Lowest level of a hexomino with free and attractive walls

· · A ·
· B C D
E F · ·

In the union of these 6 unit squares, a particle has the energy ∫|∇ψ|² + ∮αψ², so that ∂ψ/∂n + αψ = 0 on the boundary. Here α = −2 along the top of B; and α = 0 (free, or Neumann) on every other wall. Bound the lowest eigenvalue λ, in the continuum. Where is the coarse lower bound's slack?

Bounds are rounded outwards (lower ones down, upper ones up). Gaps come from the printed bounds.

A constant ψ gives λ ≤ (−2×1)/6 = −1/3. Along a straight run of squares, the energy per unit probability is at least the lowest level of an interval with the same length and end coefficients.

direction | runs | length | α at the ends | level ≥
along x | A | 1 | 0, 0 | 0
along x | BCD | 3 | 0, 0 | 0
along x | EF | 2 | 0, 0 | 0
along y | AC | 2 | 0, 0 | 0
along y | BF | 2 | −2, 0 | −4.006
along y | D, E | 1 | 0, 0 | 0

No square's two runs are cheaper than B's, so slicing gives λ ≥ −4.006.

From above, try a piecewise bilinear ψ with these corner values:

 ·  ·  1  2  ·
 · 20  6  1  1
 1  2  3  1  1
 1  1  1  ·  ·

Summed over A to F, ∫|∇ψ|² = (84 + 1140 + 96 + 0 + 4 + 16)/6 = 670/3 and ∫ψ² = (258 + 2676 + 318 + 36 + 58 + 118)/36 = 866/9. The integral of ψ² is 556/3 where α = −2. So λ ≤ −663/433 ≤ −1.531.

Hersch's method gives each shared edge its own number p, and adds p∫ψ² over that edge to the energy on one side and −p∫ψ² on the other, which changes nothing in total. Each square then separates into intervals with these Robin coefficients at their ends (α at walls), and λ is at least the lowest square's level. The table gives each interval's two coefficients and its ground state, with rounded constants and coordinates measured within the square, and adds up the exact levels, each rounded down.

square | x ends: ground state | y ends: ground state | level ≥
A | (0, 0): 1 | (−1.5, 0): cosh(1.62(1−y)) | −2.631
B | (0, 1.9): cos(1.06x) | (1.8, −2): cosh(2.00y + 1.5) | 1.126 − 4.016 = −2.890
C | (−1.9, 1.5): cosh(1.91(1−x) + 1.1) | (0, 1.5): cos(0.988y) | −3.649 + 0.976 = −2.673
D | (−1.5, 0): cosh(1.62(1−x)) | (0, 0): 1 | −2.631
E | (0, −1.5): cosh(1.62x) | (0, 0): 1 | −2.631
F | (1.5, 0): cos(0.988(1−x)) | (0, −1.8): cosh(1.88y) | 0.976 − 3.554 = −2.578

Hence λ ≥ −2.890, set by B. Subdividing tightens this. Each row below uses the optimal p on its grid for the lower bound, and Rayleigh–Ritz with piecewise biquadratic functions for the upper one. Graded parts grow as 1:3:5:… from both ends.

parts per side | numbers p | functions | lower | upper | gap/(−upper) | time
1 | 5 | 39 | −2.862 | −2.438 | 17% | 8 ms
2 equal | 34 | 125 | −2.704 | −2.547 | 6.2% | 20 ms
4 graded | 164 | 441 | −2.623 | −2.579 | 1.7% | 30 ms
8 graded | 712 | 1649 | −2.598 | −2.586 | 0.46% | 80 ms
16 graded | 2960 | 6369 | −2.5899 | −2.5869 | 0.12% | 0.3 s

With undivided squares, the best p makes all 6 levels equal, and their Lagrange multipliers act as probabilities. On the best trial state the 6 inequalities have a total slack of −2.5869 − (−2.862) ≈ 0.28. The shares, uncertified, are:

square | multiplier | trial probability | slack
B | 89.1% | 89.7% | 41.6%
C | 7.4% | 5.2% | 36.8%
F | 2.0% | 2.4% | 3.0%
A | 1.0% | 1.9% | 16.6%
E | 0.3% | 0.5% | 2.0%
D | 0.2% | 0.3% | <0.1%